Raising a lower bound with cutting planes, one fixed square at a time: one C–H σ bond and one C–O σ bond of dimethoxymethane

Dimethoxymethane (C₃H₈O₂, SMILES COCOC, with its heavy atoms numbered from the left). Bond lengths in Å: C3–O4 1.38; C3–H9 1.11. We keep 4 electrons in 4 localized RHF/6-31G orbitals, and freeze the other 38. Filled in the mean field: 1 = σ(C3–O4), 2 = σ(C3–H9). Empty: 3 = σ*(C3–O4), 4 = σ*(C3–H9).

Let a_p and b_p remove an up and a down electron from orbital p, and E_pq = a_p†a_q + b_p†b_q. Then H = Σ h_pq E_pq + ½ Σ (pq|rs) (E_pq E_rs − δ_qr E_ps) is defined by these rounded integrals, with h_pq = h_qp and (pq|rs) = (qp|rs) = (rs|pq). Any others are set to zero. That can drop small repulsion integrals, apart from their mean field, which we add to h. With that and the rounding, this H is only a model of the active space. Energies are in millihartree.
h11 = −2586, h22 = −2178, h33 = −1482, h44 = −1311, h12 = −134, h13 = −62, h14 = −33, h23 = −70, h24 = −181, h34 = −49
(11|11) = 817, (11|22) = 395, (11|33) = 706, (11|44) = 405, (22|22) = 695, (22|33) = 435, (22|44) = 633, (33|33) = 677, (33|44) = 445, (44|44) = 623
(12|12) = 12, (13|13) = 183, (14|14) = 14, (23|23) = 25, (24|24) = 159, (34|34) = 26
(11|12) = 16, (11|13) = −93, (11|14) = −8, (11|23) = 39, (11|24) = 94, (11|34) = 17, (22|12) = 14, (22|13) = 85, (22|14) = 26, (22|23) = 3, (22|24) = 5, (22|34) = 13, (33|12) = 12, (33|13) = −32, (33|14) = −7, (33|23) = 25, (33|24) = 111, (33|34) = 6, (44|12) = 9, (44|13) = 85, (44|14) = 19, (44|34) = 6
(12|13) = 11, (12|14) = 10, (12|23) = 15, (12|24) = 11, (12|34) = 14, (13|14) = 10, (13|23) = −6, (13|24) = 37, (13|34) = −10, (14|23) = 12, (14|24) = −5, (14|34) = 16, (23|24) = 7, (23|34) = 21, (24|34) = −9

E₀ is the lowest energy of this finite-basis H for 4 electrons with total spin 0. ⟨H⟩ is linear in the moments γ_pq = ⟨E_pq⟩ and Γ(pq|rs) = ⟨E_pq E_rs⟩ − δ_qr γ_ps, the spin-free one- and two-electron reduced density matrices (RDMs). As H is real, we can take the state to be real, with γ_pq = γ_qp and Γ(pq|rs) = Γ(rs|pq) = Γ(qp|sr). Minimizing ⟨H⟩ over all values of the moments that meet a chosen set of necessary conditions is a semidefinite program, and gives a lower bound (the variational 2-RDM method, or bootstrap).

Our operators are the excitations E_pq, the triplet excitations M_pq = √6 b_p†a_q, the singlet pairs S_pq = b_q a_p + b_p a_q, the triplet pairs T_pq = √6 a_q a_p, the hole pairs S† and T†, and c_p = √2 a_p and c†. The square roots only clear fractions. Averaging a state over all directions of its spin leaves γ and Γ unchanged, so we always do so, for trial states too. Then γ and Γ determine the averages of our operators' products, through ⟨a_p†a_q⟩ = γ_pq/2, ⟨a_p†b_r†b_s a_q⟩ = [2Γ(pq|rs) + Γ(ps|rq)]/6 and ⟨a_p†a_r†a_s a_q⟩ = [Γ(pq|rs) − Γ(ps|rq)]/6, and the same with a and b exchanged.

The N-representability conditions that we impose are:
- Sum rules, two for the number of electrons and one for the total spin: Σ γ_pp = 4, Σ_r Γ(pq|rr) = 3γ_pq and Σ_r Γ(pr|rq) = 0.
- The square O†O has ⟨O†O⟩ ≥ 0 for every real combination O of the operators in a chosen basis, so that their moment matrix ⟨A†B⟩ is positive semidefinite. It has a block for each type of operator, and the constant 1 counts as type E. Complete blocks give the P (S, T), Q (S†, T†) and G (E, M) conditions.

For a cubic operator O, the three-body terms cancel in the anticommutator {O†, O} = O†O + OO†, which we take as its square. So ⟨{O†, O}⟩ ≥ 0 is one more condition on the same moments (Erdahl). Cubic operators in the basis get blocks of their own, with entries ⟨{A†, B}⟩. The blocks Ec and Ma hold the products E_pq c_r (spin 1/2) and M_pq a_r (spin 3/2), and if complete they give the T2 condition. Sc and Ta hold S_pq c_r (spin 1/2) and T_pq a_r (spin 3/2), and give T1. Not all are independent, as S_pq c_r + S_qr c_p + S_rp c_q = 0.

This H is small enough to diagonalize, so we do that first. To make a trial state, we take the main kets of the exact lowest state, and optimize and round their amplitudes. This trial state, which we don't normalize, gives an upper bound. In its kets, pq creates the singlet pair a_p†b_q† + a_q†b_p†, and pp creates a_p†b_p†.
ψ = 1000|11 22⟩ − 93|11 44⟩ − 83|22 33⟩ − 16|13 24⟩ − 10|11 33⟩ − 8|14 23⟩ + 8|33 44⟩ − 7|12 33⟩ − 7|12 44⟩ − 4|11 34⟩ + 4|13 22⟩ − 4|22 34⟩ − 4|22 44⟩ − 2|11 24⟩ + |23 44⟩ + |24 33⟩
Its energy is U ≈ −6492.237, and its correlation energy, counted from its first ket, is 32. The orbitals hold 1.99, 1.98, 0.01 and 0.02 electrons. By the gap we mean U minus the lower bound, and by a gain or loss a rise or fall of the lower bound. We also use E₀ to judge our progress and decide when to stop.

We start with every linear and quadratic operator in the basis. The bound is then −6493.055.

Instead of enlarging the basis, we now add cutting planes: single conditions ⟨{O†, O}⟩ ≥ 0, in which O has up to 5 terms with fixed coefficients. The most violated cut on a few operators is the lowest eigenvector of their moment matrix at the minimizer. We also try 1 − θ times that matrix plus θ times the trial state's, which favours an O that nearly annihilates ψ. The eigenvectors are scaled and rounded to integers.

If the square averages to −v at the minimizer and to s in ψ, then moving the minimizer a fraction v/(v + s) of the way to ψ satisfies the cut. So its gain has the ceiling gap × v/(v + s). At each step we search the cubic operators for small sets that give a violated cut, and shortlist up to ten by cheap estimates that use ψ. We make their cuts for θ = 0, 0.5, 0.8 and 0.95, and discard any that the minimizer satisfies. We try the rest by solving again, and keep the best. Those that we show or work through are picked afterwards: the winner, and a random sample that favours cuts from the same set. Choices are made before rounding, and ties or very near ties are broken arbitrarily. Gains, losses and computed bounds follow from the rounded gaps, so a very small gain or loss shows as zero. Moments, matrix entries, weights and other diagnostics are each rounded from unrounded values, so they can disagree in the last digits, or show as zero when small. Numbers are computed in floating point unless they are called proved. Proved bounds are rounded outwards, and the windows between them come from the printed numbers, as do percentages. By the minimizer we mean the optimal moments, taken near their analytic centre if they aren't unique.

The dual solution is a certificate: it writes ⟨H⟩ as the bound plus nonnegative terms, such as weighted squares. A term's slack is its value in ψ, so the slacks add up to the gap and show where the bound, or ψ, falls short. In a tight certificate, an operator's square can therefore have a large weight only if the operator nearly annihilates ψ. A certificate's split into squares isn't unique, so squares that we quote in different places can come from different splits.

Step 1. The gap is 0.818. We try 20 cuts, and show 7.
Terms with most slack, taking at most one from each block: the square of E22 + E44 + 0.31 E12 − 2 + … with weight 329 has 0.34; the square of M33 + 0.61 M13 + 0.59 M11 − 0.42 M22 + … with weight 60 has 0.14.
The minimizer has Γ(33|33) = 0.0149 (0.0141 in ψ) and Γ(12|43) = −0.0104 (−0.0081 in ψ; coefficient 28 in ⟨H⟩, counting every term with this moment). For A = M31a3, B = M32a4 and C = M42a3,
⟨{A†, A}⟩ = 3γ33 − Γ(11|33) − 2Γ(13|31) − 3Γ(33|33) = −0.0001
⟨{A†, B}⟩ = Γ(12|34) − Γ(14|32) = −0.0001, ⟨{B†, B}⟩ = 3γ33 − 2Γ(22|33) + Γ(22|44) − Γ(23|32) − Γ(24|42) − 2Γ(33|44) − Γ(34|43) = 0.0011
⟨{A†, C}⟩ = −2Γ(12|43) − Γ(13|42) = 0.0128, ⟨{B†, C}⟩ = −3Γ(34|34) = −0.0137, ⟨{C†, C}⟩ = 3γ44 + Γ(22|33) − 2Γ(22|44) − Γ(23|32) − Γ(24|42) − 2Γ(33|44) − Γ(34|43) = 0.09
In ψ, these entries are 0.00095; −0.00033, 0.0013; 0.008, −0.008, 0.092.
θ | O | ⟨{O†, O}⟩ | in ψ | ceiling | gain
0 | 4A − 3B − C | −0.084 | 0.015 | 0.69 | 0.416
0.5 | 5A − 4B − C | −0.13 | 0.006 | 0.78 | 0.549
0.8 | 6A − 4B − C | −0.15 | 0.003 | 0.80 | 0.566
0.95 | 7A − 5B − C | −0.20 | 0.002 | 0.81 | 0.499
0.8 | 5 S34c2 − 4 S33c1 − 3 S23c4 + S44c1 | −0.21 | 0.002 | 0.81 | 0.508
0.5 | 4 S34c2 − 3 S33c1 + S44c1 | −0.10 | 0.007 | 0.76 | 0.335
0 | 3 S34c1 − 3 S44c2 + S33c2 | −0.079 | 0.016 | 0.68 | 0.202
We keep the square of 6 M31a3 − 4 M32a4 − M42a3. Since M42a3 takes an electron from the nearly empty σ*(C3–O4), and its adjoint takes an electron from the nearly empty σ*(C3–H9), both nearly annihilate ψ, and its square averages to only 0.092 there.

Step 2. The gap is 0.252. We try 16 cuts, and show 7.
Terms with most slack: the square of E13 + 0.78 E44 + 0.78 E22 − 1.57 + … with weight 254 has 0.08; the square of M13 + 0.78 M24 + 0.12 M11 − 0.09 M31 + … with weight 49 has 0.017.
The minimizer has Γ(12|43) = −0.0113 (−0.0081 in ψ; coefficient 28 in ⟨H⟩). For A = M42a4 and B = M31a4,
⟨{A†, A}⟩ = 3γ44 − Γ(22|44) − 2Γ(24|42) − 3Γ(44|44) = 0.00172
⟨{A†, B}⟩ = −2Γ(12|43) − Γ(13|42) = 0.01448, ⟨{B†, B}⟩ = 3γ33 − 2Γ(11|33) + Γ(11|44) − Γ(13|31) − Γ(14|41) − 2Γ(33|44) − Γ(34|43) = 0.0902
In ψ, these entries are 0.000944; 0.00798, 0.0923.
θ | O | ⟨{O†, O}⟩ | in ψ | ceiling | gain
0 | 6A − B | −0.022 | 0.031 | 0.105 | 0.010
0.5 | 8A − B | −0.031 | 0.025 | 0.140 | 0.013
0.8 | 9A − B | −0.031 | 0.025 | 0.140 | 0.011
0.95 | 10A − B | −0.027 | 0.027 | 0.126 | 0.007
0.95 | 40 M42a4 − 25 M41a3 + 8 M11a2 − 5 M31a4 | −0.60 | 0.042 | 0.236 | 0.007
0.8 | 8 S22c4 + 6 S12c4 − 4 S13c2 + S22c3 | −0.15 | 0.042 | 0.197 | 0.023
0.5 | 17 S14c3 − 12 S34c1 + 10 S44c2 − 3 S33c2 + S22c3 | −0.55 | 0.17 | 0.193 | 0.040
We keep the square of 17 S14c3 − 12 S34c1 + 10 S44c2 − 3 S33c2 + S22c3. Since S22c3 takes an electron from the nearly empty σ*(C3–O4), and its adjoint puts an electron into the nearly full σ(C3–H9), both nearly annihilate ψ, and its square averages to only 0.12 there.

Step 3. The gap is 0.212. We try 10 cuts, and show 5.
Slack in each block or other part of the certificate, leaving out any that rounds to zero: E 0.117, M 0.011, S 0.020, S† 0.015, T 0.010, T† 0.010, cuts 0.029.
The minimizer has γ33 = 0.0153 (0.0149 in ψ) and Γ(12|43) = −0.0100 (−0.0081 in ψ; coefficient 28 in ⟨H⟩). For A = S11c3, B = S12c3, C = S24c1 and D = S11c4,
⟨{A†, A}⟩ = 8 − 8γ11 − 4γ33 + 4Γ(11|11) + 4Γ(11|33) = 0.00078
⟨{A†, B}⟩ = −4γ12 + 4Γ(11|12) + 2Γ(12|33) = 0.00091, ⟨{B†, B}⟩ = 4 − 2γ11 − 2γ22 − 2γ33 + 2Γ(11|22) + Γ(11|33) + 2Γ(12|21) + Γ(22|33) = 0.0037
⟨{A†, C}⟩ = −2Γ(12|34) − 2Γ(14|32) = 0.00163, ⟨{B†, C}⟩ = γ34 + Γ(13|41) − Γ(22|34) − Γ(23|42) = −0.0001, ⟨{C†, C}⟩ = 4 − 2γ11 − 2γ22 − 2γ44 + Γ(11|22) + Γ(11|44) + 2Γ(22|44) + 2Γ(24|42) = 0.0022
⟨{A†, D}⟩ = −4γ34 + 4Γ(11|34) = −0.0002, ⟨{B†, D}⟩ = 2Γ(12|43) = −0.0199, ⟨{C†, D}⟩ = 2γ12 − 2Γ(11|12) − 2Γ(12|44) − 2Γ(14|42) = −0.0006, ⟨{D†, D}⟩ = 8 − 8γ11 − 4γ44 + 4Γ(11|11) + 4Γ(11|44) = 0.121
In ψ, these entries are 0.00117; 0.00033, 0.00307; 0.0011, 0, 0.0025; 0.0005, −0.0161, −0.0003, 0.1225.
θ | O | ⟨{O†, O}⟩ | in ψ | ceiling | gain
0 | 7A − 5B − 4C − D | −0.073 | 0.041 | 0.136 | 0.009
0.5 | 8A − 6B − 4C − D | −0.10 | 0.042 | 0.149 | 0.011
0.95 | 9A − 6B − 5C − D | −0.12 | 0.050 | 0.150 | 0.010
0 | 5 M11a4 + 5 M12a4 − 3 M43a4 + M12a3 | −0.042 | 0.015 | 0.156 | 0.016
0.5 | 6 S11c3 − 3 S12c3 + 3 S13c2 − 3 S24c1 − S11c4 | −0.065 | 0.027 | 0.150 | 0.014
We keep the square of 5 M11a4 + 5 M12a4 − 3 M43a4 + M12a3.

Step 4. The gap is 0.196. We try 14 cuts, and show 5.
The minimizer has γ33 = 0.01527 (0.01492 in ψ) and Γ(12|23) = −0.0089 (−0.0073 in ψ; coefficient 30 in ⟨H⟩). For A = S13c4, B = S23c1, C = S44c2, D = S34c1 and F = S33c2,
⟨{A†, A}⟩ = 4 − 2γ11 − 2γ33 − 2γ44 + 2Γ(11|33) + Γ(11|44) + 2Γ(13|31) + Γ(33|44) = 0.00218
⟨{A†, B}⟩ = γ24 + Γ(12|41) − Γ(23|34) − Γ(24|33) = 0.00067, ⟨{B†, B}⟩ = 4 − 2γ11 − 2γ22 − 2γ33 + Γ(11|22) + Γ(11|33) + 2Γ(22|33) + 2Γ(23|32) = 0.00047
⟨{A†, C}⟩ = −2Γ(12|34) − 2Γ(14|32) = 0.00085, ⟨{B†, C}⟩ = −2Γ(14|34) = 0.00024, ⟨{C†, C}⟩ = 8 − 4γ22 − 8γ44 + 4Γ(22|44) + 4Γ(44|44) = 0.00128
⟨{A†, D}⟩ = −2 + γ11 + γ33 + γ44 − Γ(11|33) − Γ(13|31) + Γ(14|41) − Γ(33|44) − Γ(34|43) = −0.00275, ⟨{B†, D}⟩ = −2γ24 + Γ(11|24) + 2Γ(23|34) + 2Γ(24|33) = −0.00075, ⟨{C†, D}⟩ = 2Γ(12|34) = −0.00103, ⟨{D†, D}⟩ = 4 − 2γ11 − 2γ33 − 2γ44 + Γ(11|33) + Γ(11|44) + 2Γ(33|44) + 2Γ(34|43) = 0.00351
⟨{A†, F}⟩ = 2Γ(13|42) = 0.01595, ⟨{B†, F}⟩ = 2γ13 + 2Γ(12|23) − 2Γ(13|33) = 0.00134, ⟨{C†, F}⟩ = 4Γ(34|34) = 0.01055, ⟨{D†, F}⟩ = 2Γ(12|43) = −0.01947, ⟨{F†, F}⟩ = 8 − 4γ22 − 8γ33 + 4Γ(22|33) + 4Γ(33|33) = 0.1225
In ψ, these entries are 0.00245; 0.00020, 0.00023; 0.00110, 0.00004, 0.00169; −0.00245, −0.00022, −0.00088, 0.00255; 0.01633, 0.00125, 0.0107, −0.0161, 0.123.
θ | O | ⟨{O†, O}⟩ | in ψ | ceiling | gain
0 | 3A − 3B + 3C − 2D − F | −0.022 | 0.0063 | 0.152 | 0.002
0.5 | 10C + 9A − 8B − 8D − 3F | −0.22 | 0.044 | 0.163 | 0.002
0.8 | 7D − 7C + 4B − 3A + 2F | −0.078 | 0.015 | 0.164 | 0.002
0.5 | 9 M43a4 + 8 M41a3 + 7 M32a3 + 2 M31a4 + M21a4 | −0.12 | 0.014 | 0.176 | 0.002
0.5 | 6 S13c4 − 3 S23c1 + 3 S44c2 − S33c2 | −0.028 | 0.0077 | 0.154 | 0.003
We keep the square of 6 S13c4 − 3 S23c1 + 3 S44c2 − S33c2.

Step 5. The gap is 0.193. We try 15 cuts, and show 6.
For A = S14c2, B = S11c3 and C = S24c1,
⟨{A†, A}⟩ = 4 − 2γ11 − 2γ22 − 2γ44 + Γ(11|22) + 2Γ(11|44) + 2Γ(14|41) + Γ(22|44) = 0.00016
⟨{A†, B}⟩ = 2Γ(14|32) = −0.00010, ⟨{B†, B}⟩ = 8 − 8γ11 − 4γ33 + 4Γ(11|11) + 4Γ(11|33) = 0.0009
⟨{A†, C}⟩ = −2 + γ11 + γ22 + γ44 − Γ(11|44) + Γ(12|21) − Γ(14|41) − Γ(22|44) − Γ(24|42) = 0.00071, ⟨{B†, C}⟩ = −2Γ(12|34) − 2Γ(14|32) = 0.0012, ⟨{C†, C}⟩ = 4 − 2γ11 − 2γ22 − 2γ44 + Γ(11|22) + Γ(11|44) + 2Γ(22|44) + 2Γ(24|42) = 0.0022
In ψ, these entries are 0.00020; −0.00022, 0.00117; 0.000173, 0.0011, 0.0025.
θ | O | ⟨{O†, O}⟩ | in ψ | ceiling | gain
0 | 2A + B − C | −0.0019 | 0.00070 | 0.141 | 0.000
0.5 | 5A + 3B − 2C | −0.011 | 0.0023 | 0.160 | 0.000
0.95 | 6A + 3B − 2C | −0.012 | 0.0025 | 0.160 | 0.000
0 | 12 M43a4 − 7 M12a4 + 6 M41a3 + 4 M11a3 + M31a4 | −0.11 | 0.046 | 0.136 | 0.001
0.5 | 15 M43a4 − 13 M12a4 + 6 M41a3 + M31a4 | −0.15 | 0.10 | 0.116 | 0.001
0.8 | 30 S14c2 + 16 S11c3 − 11 S24c1 + 6 S44c2 − S33c2 | −0.58 | 0.10 | 0.165 | 0.001
We keep the square of 12 M43a4 − 7 M12a4 + 6 M41a3 + 4 M11a3 + M31a4.

Step 6. The gap is 0.192. We try 8 cuts, and show 4.
The minimizer has γ33 = 0.01524 (0.01492 in ψ) and Γ(12|43) = −0.0094 (−0.0081 in ψ; coefficient 28 in ⟨H⟩). For A = S33c1, B = S34c2 and C = S44c1,
⟨{A†, A}⟩ = 8 − 4γ11 − 8γ33 + 4Γ(11|33) + 4Γ(33|33) = 0.00115
⟨{A†, B}⟩ = 2Γ(12|34) = −0.000955, ⟨{B†, B}⟩ = 4 − 2γ22 − 2γ33 − 2γ44 + Γ(22|33) + Γ(22|44) + 2Γ(33|44) + 2Γ(34|43) = 0.00318
⟨{A†, C}⟩ = 4Γ(34|34) = 0.01011, ⟨{B†, C}⟩ = 2Γ(12|43) = −0.01883, ⟨{C†, C}⟩ = 8 − 4γ11 − 8γ44 + 4Γ(11|44) + 4Γ(44|44) = 0.1227
In ψ, these entries are 0.001684; −0.00088, 0.00253; 0.0107, −0.01614, 0.1231.
θ | O | ⟨{O†, O}⟩ | in ψ | ceiling | gain
0 | 4A − 4B − C | −0.0090 | 0.0040 | 0.133 | 0.002
0.5 | 5B − 4A + C | −0.010 | 0.0015 | 0.167 | 0.002
0.5 | 4 M41a4 + 3 M32a4 − 2 M43a4 + M42a3 | −0.013 | 0.0013 | 0.175 | 0.003
0.95 | 15 S24c3 + 11 S33c1 − 7 S34c2 − 4 S44c1 + 3 S24c1 | −0.20 | 0.011 | 0.182 | 0.003
We keep the square of 15 S24c3 + 11 S33c1 − 7 S34c2 − 4 S44c1 + 3 S24c1.

Step 7. The gap is 0.189. We try 22 cuts, and show 7.
Terms with most slack: the square of E13 − 0.61 E24 + 0.53 E44 − 1.06 + … with weight 314 has 0.055; the square of S14c3 − 0.71 S34c1 + 0.59 S44c2 − 0.18 S33c2 + … with weight 26 has 0.016; the square of M11a4 + M12a4 − 0.6 M43a4 + 0.2 M12a3 with weight 24 has 0.015.
The minimizer has Γ(11|24) = −0.0093 (−0.0073 in ψ; coefficient 188 in ⟨H⟩) and γ33 = 0.01522 (0.01492 in ψ). For A = S14c3, B = S23c1, C = S13c2 and D = S22c4,
⟨{A†, A}⟩ = 4 − 2γ11 − 2γ33 − 2γ44 + Γ(11|33) + 2Γ(11|44) + 2Γ(14|41) + Γ(33|44) = 0.000055
⟨{A†, B}⟩ = γ24 − Γ(11|24) − Γ(12|41) − Γ(23|34) − Γ(24|33) = 0.00016, ⟨{B†, B}⟩ = 4 − 2γ11 − 2γ22 − 2γ33 + Γ(11|22) + Γ(11|33) + 2Γ(22|33) + 2Γ(23|32) = 0.00033
⟨{A†, C}⟩ = γ24 − Γ(11|24) − Γ(12|41) + Γ(23|34) = −0.00044, ⟨{B†, C}⟩ = −2 + γ11 + γ22 + γ33 − Γ(11|33) + Γ(12|21) − Γ(13|31) − Γ(22|33) − Γ(23|32) = 0.00047, ⟨{C†, C}⟩ = 4 − 2γ11 − 2γ22 − 2γ33 + Γ(11|22) + 2Γ(11|33) + 2Γ(13|31) + Γ(22|33) = 0.0024
⟨{A†, D}⟩ = −2Γ(12|32) = −0.00007, ⟨{B†, D}⟩ = 2Γ(14|32) = −0.00009, ⟨{C†, D}⟩ = −2Γ(12|34) − 2Γ(14|32) = 0.00106, ⟨{D†, D}⟩ = 8 − 8γ22 − 4γ44 + 4Γ(22|22) + 4Γ(22|44) = 0.0008
In ψ, these entries are 0.000094; 0.000016, 0.00023; −0.000197, 0.00013, 0.0026; −0.00016, −0.00022, 0.00110, 0.00116.
θ | O | ⟨{O†, O}⟩ | in ψ | ceiling | gain
0 | 2A − 2B + C − D | −0.0024 | 0.0012 | 0.126 | 0.005
0.8 | 3A − 2B + C − D | −0.0035 | 0.0015 | 0.132 | 0.005
0.95 | 8A + C − B | −0.0043 | 0.0052 | 0.086 | 0.001
0 | 2 M11a2 − 2 M33a4 + 2 M42a4 − M21a3 | −0.0030 | 0.0020 | 0.113 | 0.003
0.8 | 28 M33a4 + 18 M21a3 − 15 M42a4 − 11 M22a4 + M31a4 | −0.33 | 0.10 | 0.145 | 0.004
0 | 4 S14c3 − 3 S23c1 + 2 S13c2 − 2 S22c4 + S24c1 | −0.010 | 0.0058 | 0.120 | 0.006
0.95 | 11 S23c1 + 8 S22c4 − 7 S24c1 − 4 S13c2 + S22c3 | −0.050 | 0.016 | 0.143 | 0.003
We keep the square of 4 S14c3 − 3 S23c1 + 2 S13c2 − 2 S22c4 + S24c1.

Step 8. The gap is 0.183. We try 22 cuts, and show 8.
The minimizer has Γ(12|43) = −0.0092 (−0.0081 in ψ; coefficient 28 in ⟨H⟩) and Γ(33|44) = 0.0015 (0.0011 in ψ). For A = M42a4, B = M41a3 and C = M31a4,
⟨{A†, A}⟩ = 3γ44 − Γ(22|44) − 2Γ(24|42) − 3Γ(44|44) = 0.001327
⟨{A†, B}⟩ = Γ(12|34) − Γ(14|32) = −0.000405, ⟨{B†, B}⟩ = 3γ44 + Γ(11|33) − 2Γ(11|44) − Γ(13|31) − Γ(14|41) − 2Γ(33|44) − Γ(34|43) = 0.00107
⟨{A†, C}⟩ = −2Γ(12|43) − Γ(13|42) = 0.010444, ⟨{B†, C}⟩ = −3Γ(34|34) = −0.00676, ⟨{C†, C}⟩ = 3γ33 − 2Γ(11|33) + Γ(11|44) − Γ(13|31) − Γ(14|41) − 2Γ(33|44) − Γ(34|43) = 0.0920
In ψ, these entries are 0.000944; −0.000330, 0.00127; 0.007978, −0.008025, 0.0923.
θ | O | ⟨{O†, O}⟩ | in ψ | ceiling | gain
0 | 13A − 7B − 2C | −0.014 | 0.011 | 0.102 | 0.001
0.5 | 7A − 4B − C | −0.0035 | 0.0015 | 0.128 | 0.001
0.8 | 14A − 9B − 2C | −0.011 | 0.0046 | 0.129 | 0.000
0 | 3 M41a4 − 2 M31a3 + 2 M32a4 − 2 M43a4 + M42a3 | −0.0035 | 0.0039 | 0.087 | 0.000
0 | 9 S11c3 − 9 S12c3 + 9 S22c4 − 5 S24c1 − 2 S11c4 | −0.030 | 0.011 | 0.134 | 0.002
0.5 | 9 S14c2 + 6 S11c3 − 4 S24c1 + 2 S33c1 − S12c3 | −0.018 | 0.0071 | 0.131 | 0.001
0.8 | 21 S14c2 + 11 S11c3 − 7 S24c1 + 3 S33c1 | −0.042 | 0.023 | 0.118 | 0.000
0.8 | 20 S14c2 + 10 S11c3 − 7 S24c1 + 4 S34c2 + S44c1 | −0.067 | 0.022 | 0.138 | 0.000
We keep the square of 9 S11c3 − 9 S12c3 + 9 S22c4 − 5 S24c1 − 2 S11c4.

Step 9. The gap is 0.181. We try 16 cuts, and show 5.
The minimizer has Γ(11|23) = −0.008 (0.000 in ψ; coefficient 78 in ⟨H⟩). For A = S13c4, B = S23c4, C = S11c3, D = S24c1 and F = S33c2,
⟨{A†, A}⟩ = 4 − 2γ11 − 2γ33 − 2γ44 + 2Γ(11|33) + Γ(11|44) + 2Γ(13|31) + Γ(33|44) = 0.002301
⟨{A†, B}⟩ = −2γ12 + 2Γ(12|33) + Γ(12|44) + 2Γ(13|32) = −0.0002304, ⟨{B†, B}⟩ = 4 − 2γ22 − 2γ33 − 2γ44 + 2Γ(22|33) + Γ(22|44) + 2Γ(23|32) + Γ(33|44) = 0.0003814
⟨{A†, C}⟩ = 2γ14 − 2Γ(11|14) + 2Γ(13|34) = 0.000195, ⟨{B†, C}⟩ = −2Γ(12|14) = 0.000032, ⟨{C†, C}⟩ = 8 − 8γ11 − 4γ33 + 4Γ(11|11) + 4Γ(11|33) = 0.000987
⟨{A†, D}⟩ = γ23 − Γ(11|23) − Γ(12|31) − Γ(23|44) − Γ(24|43) = 0.000129, ⟨{B†, D}⟩ = γ13 − Γ(12|23) − Γ(13|22) + Γ(14|43) = 0.000361, ⟨{C†, D}⟩ = −2Γ(12|34) − 2Γ(14|32) = 0.00112, ⟨{D†, D}⟩ = 4 − 2γ11 − 2γ22 − 2γ44 + Γ(11|22) + Γ(11|44) + 2Γ(22|44) + 2Γ(24|42) = 0.00230
⟨{A†, F}⟩ = 2Γ(13|42) = 0.01586, ⟨{B†, F}⟩ = 2γ34 + 2Γ(23|42) − 2Γ(33|34) = 0.000042, ⟨{C†, F}⟩ = −4Γ(12|13) = 0.002765, ⟨{D†, F}⟩ = −2Γ(13|43) = −0.00050, ⟨{F†, F}⟩ = 8 − 4γ22 − 8γ33 + 4Γ(22|33) + 4Γ(33|33) = 0.1215
In ψ, these entries are 0.002455; 0, 0.000081; −0.000031, 0.000055, 0.00117; 0.000094, 0.000169, 0.00110, 0.00250; 0.016334, 0.00017, 0.00076, 0.00003, 0.1231.
θ | O | ⟨{O†, O}⟩ | in ψ | ceiling | gain
0 | 13A + 10B + 8C − 6D − 2F | −0.053 | 0.062 | 0.083 | 0.001
0.5 | 7A + 6B + 4C − 3D − F | −0.015 | 0.015 | 0.091 | 0.001
0.8 | 11B + 7A + 3C − 3D − F | −0.0072 | 0.017 | 0.054 | 0.000
0.5 | 26 S34c1 − 16 S44c2 − 6 S22c4 + 5 S33c2 + S11c4 | −0.11 | 0.072 | 0.109 | 0.002
0.8 | 25 S23c4 + 15 S13c4 + 8 S12c4 − 2 S33c2 + S22c3 | −0.024 | 0.077 | 0.043 | 0.000
We keep the square of 26 S34c1 − 16 S44c2 − 6 S22c4 + 5 S33c2 + S11c4.

With 9 cuts, the bound is −6492.416 and the gap is 0.179. We stop here, because our limited search finds no candidate that gains much, though a wider one might. These are the cuts' weights in the final certificate, and what each is now worth:
step | gain when added | weight now | loss if removed now
1 | 0.566 | 2.7 | 0.053
2 | 0.040 | 0.062 | 0.008
3 | 0.016 | 0.82 | 0.009
4 | 0.003 | 0 | 0.000
5 | 0.001 | 0.090 | 0.006
6 | 0.003 | 0.055 | 0.003
7 | 0.006 | 1.1 | 0.008
8 | 0.002 | 0.12 | 0.004
9 | 0.002 | 0.032 | 0.002
Putting the cuts' terms into the basis instead (27 more operators), so that the solver can choose the coefficients, leaves a gap of 0.141.

For comparison, we can always take the most violated cut that we find, with θ = 0. To offset the factors √6, we divide the violations in blocks Ma and Ta by 1.5 before comparing them. That gives these cuts and gaps: 3 S34c2 − 2 S23c4 − 2 S33c1 + S44c1 → 0.462; 6 S23c4 + 5 S33c1 − 4 S34c2 − S44c1 → 0.289; 11 S34c1 − 10 S14c3 − 7 S44c2 + 3 S33c2 − S22c3 → 0.247; 3 S34c2 − 2 S24c3 − 2 S33c1 + S44c1 → 0.231; 6 S11c3 − 4 S12c3 + 3 S13c2 − 3 S24c1 − S11c4 → 0.223; 4 S14c2 + 2 S11c3 − 2 S24c1 + S24c3 → 0.216; 4 S34c2 + 3 S14c2 − 3 S33c1 − 2 S24c1 + S44c1 → 0.214; 5 S34c1 + 4 S23c1 − 3 S44c2 − 2 S33c1 + S33c2 → 0.209; 10 S34c1 + 8 S24c3 − 7 S44c2 + 2 S33c2 − S44c1 → 0.199. After as many cuts, the search above had 0.179.

Completing every cubic block would leave a gap of 0.018.

The sum-of-squares certificate for the conditions that we chose, rounded to rational numbers and verified in exact arithmetic, proves E₀ ≥ −6492.417.

With the trial state, we have proved −6492.417 ≤ E₀ ≤ −6492.237, a window of 0.180, or 0.56% of ψ's correlation energy. Our earlier diagonalization gave E₀ ≈ −6492.255, so the lower bound is off by 0.162 and the upper by 0.018.